A gap from dropping squares of the density: one C–O π bond and three lone pairs of formaldehyde beside ozone, 3.60 Å apart

Formaldehyde beside ozone, stacked in parallel 3.60 Å apart (atoms 1 to 4 are the first one's). Bond lengths in Å: C–O2 1.19. We keep 8 electrons in 5 atom-centred combinations of RHF/6-31G orbitals, and freeze the other 32. They are 1 = sp(O2), 2 = p(O5), 3 = pz(C), 4 = pz(O2), 5 = px(O2).
H = Σ h_pq E_pq + ½ Σ (pq|rs) (E_pq E_rs − δ_qr E_ps), where E_pq = a†_p↑ a_q↑ + a†_p↓ a_q↓. It is defined by these rounded integrals, in millihartree, with h_pq = h_qp and (pq|rs) = (qp|rs) = (rs|pq). Any others are small, and are set to zero.
h11 = −4401, h22 = −2211, h33 = −2436, h44 = −4095, h55 = −3997, h13 = −3, h14 = 16, h15 = 1, h34 = −102
(11|11) = 885, (11|22) = 127, (11|33) = 323, (11|44) = 754, (11|55) = 720, (22|22) = 802, (22|33) = 148, (22|44) = 132, (22|55) = 131, (33|33) = 630, (33|44) = 369, (33|55) = 364, (44|44) = 825, (44|55) = 712, (55|55) = 759
(13|13) = 4, (14|14) = 116, (15|15) = 107, (34|34) = 5, (35|35) = 2, (45|45) = 39
(11|34) = −23, (22|13) = 1, (22|14) = −8, (33|34) = −8, (44|34) = −18, (55|34) = −14
(13|14) = −11

The aim is a proved window on the lowest singlet level of one symmetry, with a gap that comes from an operator below H whose levels can be written down. The exact low levels and their states were computed first, by diagonalization. No proof relies on them, but they were used to pose the problem, and help to choose the symmetry, where to start, which bounds to try or keep and when to stop. A ket such as |22ud2⟩ is the normalized, spin-adapted configuration with those occupations n1, n2, …, where u and d are single electrons that raise and lower the running spin by ½ (Condon–Shortley phases, creators in orbital order). Numbers are shown rounded, so 0.00 need not be exactly zero, and bounds are rounded outwards. Any number whose inputs aren't all shown comes from unrounded values, and a list of the lowest or largest may stop within a tie.

Setting up
Every term of H conserves the parity of n2. E₁ ≤ E₂ ≤ … are the levels of H on the 11 singlet configurations of 8 electrons with n2 even.
Measure energies from ⟨22ud2|H|22ud2⟩ = −16526. The mean field of |22ud2⟩, F_pq = h_pq + Σ_r n_r [(pq|rr) − ½(pr|rq)], has F11 = −912, F22 = −613, F33 = −90.5, F44 = −275, F55 = −587.5 and F34 = −178, with the rest at most 1 in size.
The lowest diagonal energies:
  |22ud2⟩ at 0
  ⟨22u2d|H|22u2d⟩ = F44 − F55 + ½(44|44) − (44|55) − 1.5(34|34) + 1.5(35|35) + ½(45|45) = −275 + 587.5 + ½·825 − 712 − 1.5·5 + 1.5·2 + ½·39 = 28 (px(O2) → pz(O2))
  ⟨22022|H|22022⟩ = F44 − F33 + ½(33|33) + ½(44|44) − (33|44) − (34|34) = −275 + 90.5 + ½·630 + ½·825 − 369 − 5 = 169 (pz(C) → pz(O2))
  ⟨u2d22|H|u2d22⟩ = F44 − F11 + ½(44|44) − (11|44) + 1.5(13|13) + ½(14|14) − 1.5(34|34) = −275 + 912 + ½·825 − 754 + 1.5·4 + ½·116 − 1.5·5 = 352 (sp(O2) → pz(O2))
  |222ud⟩ at 500

A trial state for E₁
Let ψ be the normalized lowest state in a trial space of selected configurations, with the mean μ (an upper bound), the residual r = (H − μ)ψ and the variance σ² = |r|². Select |22ud2⟩. Then μ = 0.0 and σ² = 127000. Adding a configuration f, with residual r and Δ = H_ff − μ, should lower μ by the second-order gain √(Δ²/4 + r²) − Δ/2 ≈ r²/Δ. Each addition cancels its share of σ², but brings new residuals.
Candidates to add:
  |22202⟩ (pz(O2) → pz(C)): r = −245, Δ = 538, gain 95, share 47%
  |22022⟩: r = −259, Δ = 169, gain 188, share 53%
Add both. Then μ = −239.1 and σ² = 2080. If the first level is E and the second is at least β > μ, then ⟨(H − E)(H − β)⟩ ≥ 0 gives Temple's bound E ≥ μ − σ²/(β − μ), whose last term is the loss.

Dropping every square
For any occupations ν, put ρ_pp = n_p − ν_p and, for p < q, ρ_pq = E_pq + E_qp. With a and b running over these pairs, H = c + Σ u_a ρ_a + W, where W = ½ Σ (a|b) ρ_a ρ_b and u_pq = h_pq + Σ_r [ν_r (pq|rr) − ½(pr|rq)]. Any part of W with a positive definite matrix is a sum of squares and can be dropped, as in Onsager's argument.
Take ν from |22ud2⟩, so that u_pq = F_pq + ½ Σ_r (ν_r − 1)(pr|rq):
  u11 = −912 + ½(885 + 107) = −416
  u22 = −613 + ½(802) = −212
  u33 = −90.5 + ½(4 + 2) = −87.5
  u44 = −275 + ½(116 + 39) = −197.5
  u55 = −587.5 + ½(107 + 759) = −154.5
  u13 = −1, u15 = 1, u34 = −183.5
There W has the mean ½ Σ (pq|pq)⟨ρ_pq²⟩ = ½·4 + ½·116 + 2·5 + ½·2 + ½·39 = 90.5, so c = −90.5. The rounded matrix (a|b) is positive definite, by an exact check, once 0.5 is added to each (pq|pq) with p < q. As ρ_pq² ≤ 4, this shows that W ≥ −½·0.5·4·10 = −10. That leaves the one-electron operator 1749.5 + Σ u_pq E_pq. Rotating the orbitals within each symmetry to diagonalize u turns its diagonal into −416.0, −212.0, 49.1, −334.1 and −154.5. The lowest fillings in this sector:
  22022, one singlet: 1749.5 − 2·416.0 − 2·212.0 − 2·334.06 − 2·154.5 = −483.6
  22121, one singlet: −483.63 + 49.07 + 154.5 = −280.1
  22112, one singlet: −483.6 + 49.07 + 334.06 = −100.5
So E₁ ≥ −484 and E₂ ≥ −281. With β = −281, which isn't above μ, there's no bound yet.

Keeping squares within bonds
To keep more, split the orbitals into pieces, and keep back from W some squares within single pieces. Borrow ½ε ρ_pq² for each pair across pieces, with ε the least whole number that makes the rest positive definite given Σ ρ_pp = 0. For such a pair u ρ_pq − ½ε ρ_pq² ≥ −(|u| + ε) m, where m can be n_p + n_q, 2 or 4 − n_p − n_q, and we take these for ν_p + ν_q below, at and above 2. What remains is a sum of independent pieces, whose levels add.
The pieces are (3,4), orbital 1, orbital 2 and orbital 5. With nothing kept, ε = 1 and level 2 is β = −279, with three electrons in (3,4) and one electron in orbital 5. Each round scans a grid of multiples for each square, and a grid of changes to all of them at once. Each row is the best of one scan.
Changing these multiples of squares, with any others as they were (a negative one is borrowed):
  40(ρ44 − ρ33)²: ε = 1, β = −239
  50(ρ33 + ρ44)²: ε = 1, β = −229
  −100ρ11²: ε = 1, β = −279
  −50ρ22²: ε = 1, β = −279
  50ρ55²: ε = 1, β = −229
  15(ρ44 − ρ33)², 25(ρ33 + ρ44)², 25ρ11², 25ρ22² and 25ρ55²: ε = 1, β = −214
Keep 15(ρ44 − ρ33)², 25(ρ33 + ρ44)², 25ρ11², 25ρ22² and 25ρ55². Level 2 then has three electrons in (3,4) and one electron in orbital 5.
Changing these multiples of squares:
  20(ρ44 − ρ33)²: ε = 1, β = −209
  10(ρ33 + ρ44)²: ε = 1, β = −229
  −100ρ11²: ε = 1, β = −214
  −25ρ22²: ε = 1, β = −214
  10ρ55²: ε = 1, β = −229
Keep 20(ρ44 − ρ33)². Level 2 then has three electrons in (3,4) and one electron in orbital 5. Another round finds nothing worth keeping.
Keeping 20(ρ44 − ρ33)² + 25(ρ33 + ρ44)² + 25ρ11² + 25ρ22² + 25ρ55², an exact check allows ε = 1. The pairs across pieces take c to −97.5 and the u_pp to −410, −208, −83.5, −194.5 and −149.5. Each piece's levels, for 0, 1, 2, … electrons:
  (3,4): 378; −8, 376; singlets −342, 73, 429 and triplet 0; −286, 98; −178
  orbital 1: 920; 435; 0
  orbital 2: 516; 233; 0
  orbital 5: 399; 174.5; 0
The lowest sums that can be a singlet:
  nothing excited: −97.5 − 342.5 + 0 + 0 + 0 = −440.0
  three electrons in (3,4) and one electron in orbital 5: −97.5 − 285.7 + 0 + 0 + 174.5 = −208.7
  three electrons in (3,4) and one electron in orbital 2: −97.5 − 285.7 + 0 + 233 + 0 = −150.2
So E₁ ≥ −440 and E₂ ≥ −209. With β = −209, E₁ ≥ −239.1 − 2080/30.1 = −309.

Keeping the Coulomb terms
For a diagonal bound, keep back C = ½κ Σ (pp|qq) ρ_pp ρ_qq − ½η Σ ρ_pp² from W, and borrow ½ε ρ_pq² for each p < q, with ε large enough that the rest is positive definite given Σ ρ_pp = 0. Since ρ_pq is at most m = 2 − |n_p + n_q − 2| in size, H is at least the diagonal B = c + Σ u_pp ρ_pp + C − Σ |u_pq| m − ½ε Σ m². Scan 21 pairs of κ and η. With β for level 2 of B, these rows have the best pair and some others:
  κ = 0 and η = 0: ε = 0.5, β = −461
  κ = 0.5 and η = 0: ε = 0.5, β = −394
  κ = 0.8 and η = 0: ε = 0.5, β = −287
  κ = 0.8 and η = 5: ε = 0.5, β = −292
  κ = 0.8 and η = 10: ε = 0.5, β = −297
  κ = 0.8 and η = 20: ε = 0.5, β = −307
  κ = 0.8 and η = 40: ε = 0.5, β = −327
With κ = 0.8 and η = 0, an exact check allows ε = 0.5, and B is lowest in this sector for these occupations:
  22112, one singlet: −90.5 + 0 + 0 − 368 − 2.5 = −461
  22022, one singlet: −90.5 − 110 + 286.8 − 369 − 4 = −286.7
  22121, one singlet: −90.5 − 43 + 64 − 185.5 − 2.5 = −257.5
So E₁ ≥ −461 and E₂ ≥ −287. With β = −287, which isn't above μ, there's no bound yet.

Giving the squares back to the lowest configurations
On |22ud2⟩, |22022⟩, |22u2d⟩, |22202⟩, |u2d22⟩ and |222ud⟩, B is −461, −287, −257.5, −65, 20 and 54, whereas H_ff is 0, 169, 28, 538, 352 and 500. On the rest, B ≥ 297. Of six such sets of lowest configurations that were tried, this one best combines a wide gap with a small matrix.
Let i and j run over a model space, and on the span of the other configurations let H be at least a diagonal matrix with entries b_f > e. Completing the square in their amplitudes folds them into the effective Hamiltonian M_ij = H_ij − Σ_f H_if H_fj/(b_f − e) (Löwdin's partitioning). As H − e has no more negative eigenvalues than M − e, and M falls as e rises, level k is at least the lesser of e and M's k-th eigenvalue.
Fold into |22ud2⟩, |22022⟩, |22u2d⟩, |22202⟩, |u2d22⟩ and |222ud⟩, with b_f = B_f and e = −35. This e is a round value near the best one, which was found numerically. The largest terms:
  |22220⟩: couplings 0, 2, 0, 39, 0, 0; H_ff = 544, b_f − e = 332.5
  |u222d⟩: couplings 0, 0, 1, 0, 0, 0; H_ff = 975, b_f − e = 613
  |u22d2⟩: couplings 1, 0, 0, 0, 157, −1; H_ff = 982, b_f − e = 433
  |02222⟩: couplings 16, 4, 0, 116, −1.4, 0; H_ff = 1396, b_f − e = 1053.5
Then:
  M11 = 0 − 16²/1053.5 − 1²/433 = −0.2
  M22 = 169 − 4²/1053.5 − 2²/332.5 = 169
  M33 = 28 − 1²/613 = 28
  M44 = 538 − 116²/1053.5 − 39²/332.5 = 521
  M14 = −244.7 − 16·116/1053.5 = −246
M's lower triangle:
  |22ud2⟩: −0.2
  |22022⟩: −259, 169
  |22u2d⟩: 0, 0, 28
  |22202⟩: −246, 4.3, 0, 521
  |u2d22⟩: −0.3, −1, −1, 0.2, 295
  |222ud⟩: 0.00, 0, 177, 0, 0.4, 500
Its lowest eigenvalues are −241, −31, 287, 295 and 559. So E₂ ≥ −35. With β = −35, E₁ ≥ −239.15 − 2080/204 = −249.4.

Improving the trial state for E₁
Candidates to add:
  |22220⟩: r = 0.25·39 + 0.52·2 = 11, Δ = 783, gain 0.15, share 6%
  |02222⟩ (sp(O2)² → pz(C) pz(O2)): r = 0.254·116 + 0.82·15.6 + 0.52·4 = 44.3, Δ = 1635, gain 1.2, share 94%
Add |02222⟩, the best one of these for the window. Then μ = −240.357 and σ² = 67.7. So E₁ ≥ −240.357 − 67.7/205 = −240.688. Instead, |22220⟩ gives μ = −239.30, σ² = 1838, E₁ ≥ −248.30.

Result
So E₁ lies in [−240.688, −240.357], a window of 0.331. Diagonalization gives E₁ = −240.4447 and E₂ = −31 (computed).
Temple's loss with each β, for the states with σ² = 2080 and 67.7:
  no squares kept, β = −281: no bound
  squares within bonds, β = −209: 69 and 2.2
  Coulomb terms, β = −287: no bound
  folding, β = −35: 10 and 0.33
  the exact E₂, β = −31: 10 and 0.32